Bound states of a waveguide link with two leads

· · ← A · ·
· · · B · ·
C D · E F ·
G H I J K L
· · · M N ·
· · ← O · ·

A to O are unit squares. Each arrow continues its row or column to infinity. With hard walls, bound the eigenvalues λₙ of −∇² below the continuum.

Bounds are rounded outwards (lower ones down, upper ones up). Gaps and binding energies come from the printed numbers.

The leads are 1 wide, so the continuum's edge is π² = 9.869604. Cutting off the leads and separating these pieces, with Neumann conditions on all sides that aren't entirely wall, can only lower any level that lies below the edge:

piece | size | hard on | levels/π²
A | 1×1 | right, top | (1/2)² + (1/2)² = 1/2; too high: (1/2)² + (3/2)² = 5/2
B | 1×1 | left, right | too high: 1 + 0 = 1
CDGH | 2×2 | left, bottom, top | (1/4)² + (1/2)² = 5/16; (3/4)² + (1/2)² = 13/16; too high: (1/4)² + 1 = 17/16
EF, MN | 2×1 | left, right | (1/2)² + 0 = 1/4; too high: 1 + 0 = 1
I | 1×1 | bottom, top | too high: 0 + 1 = 1
JK | 2×1 | no side | 0 + 0 = 0; (1/2)² + 0 = 1/4; too high: 0 + 1 = 1
L | 1×1 | right, bottom, top | too high: (1/2)² + 1 = 5/4
O | 1×1 | right, bottom | (1/2)² + (1/2)² = 1/2; too high: (1/2)² + (3/2)² = 5/2

With eight values below 1, at most eight levels lie there. Hard walls around CDGH (2×2, with 1/2) and EFJKMN (2×3, with 13/36 and 25/36) prove at least three.

Cut each lead off. A hard wall at the cut raises the levels. A Robin wall with the coefficient κ = √(t − ε), where t is that lead's threshold, can only lower any level that lies below the energy ε. With ε at the edge, finite elements (Lehmann–Goerisch from below, Ritz from above) bracket the count:

lead kept, in widths | Robin levels ≥ | hard levels ≤ | count | time
0 | 2.937, 4.699, 6.063, 7.860, 8.257, 8.503, 10.13 | 2.945, 4.700, 6.190, 8.030, 9.581, 10.40 | 5 to 6 | 0.6 s
1/2 | 2.941, 4.699, 6.137, 7.983, 8.776, 9.023, 10.13 | 2.942, 4.700, 6.152, 8.008, 9.223, 9.959 | 5 to 6 | 0.7 s
3/2 | 2.941, 4.699, 6.144, 7.995, 8.938, 9.238, 10.08 | 2.942, 4.700, 6.145, 7.999, 9.005, 9.402, 10.23 | 6 | 0.7 s

Putting ε at each level gives the lower bounds below, and trial tails that decay at the rate κ give the upper ones. Binding is the edge minus the upper bound.

n | κ | lower | upper | binding/edge | gap/binding
1 | 2.631 | 2.94146 | 2.94150 | 70.2% | 0.00058%
2 | 2.273 | 4.69904 | 4.69906 | 52.4% | 0.00039%
3 | 1.929 | 6.14436 | 6.14443 | 37.7% | 0.0019%
4 | 1.368 | 7.99681 | 7.99717 | 19.0% | 0.019%
5 | 0.9481 | 8.97002 | 8.97030 | 9.11% | 0.031%
6 | 0.7501 | 9.30631 | 9.30669 | 5.70% | 0.068%

So exactly six levels lie below the edge. The maps give the trial probabilities in percent (uncertified), with the sign of ψ, or ± where both signs matter.

n = 1, with under 1% in the leads:
 ·  ·  · <1  ·  ·
 ·  ·  · <1  ·  ·
<1 <1  · 10  8  ·
<1 <1  1 31 30  1
 ·  ·  · 10  9  ·
 ·  ·  · <1  ·  ·

n = 2, with under 1% in the leads:
  ·   ·   ·  <1   ·   ·
  ·   ·   ·  <1   ·   ·
+22 +24   ·  <1  <1   ·
+23 +30  +1  <1  <1  <1
  ·   ·   ·  <1  <1   ·
  ·   ·   ·  <1   ·   ·

n = 3, with under 1% in the leads:
  ·   ·   ·  <1   ·   ·
  ·   ·   ·  −2   ·   ·
 <1  <1   · −23 −16   ·
 <1  <1  <1  ±8  ±7  <1
  ·   ·   · +25 +16   ·
  ·   ·   ·  +3   ·   ·

n = 4, with 1% in the leads:
  ·   ·   ·  <1   ·   ·
  ·   ·   ·  −1   ·   ·
 <1  <1   ·  −7  +4   ·
 <1  −1  −7 −23 +35  +7
  ·   ·   ·  −7  +5   ·
  ·   ·   ·  −2   ·   ·

n = 5, with 15% in the leads:
  ·   ·   · +13   ·   ·
  ·   ·   · +11   ·   ·
 <1  <1   ·  +8  +4   ·
 <1  −1  −5 −12  ±1  <1
  ·   ·   · +10  +1   ·
  ·   ·   · +19   ·   ·

n = 6, with 33% in the leads:
  ·   ·   · +32   ·   ·
  ·   ·   · +10   ·   ·
 <1  <1   ·  −1  −3   ·
 <1  <1  +1  +2  ±1  <1
  ·   ·   ·  −4  <1   ·
  ·   ·   · −13   ·   ·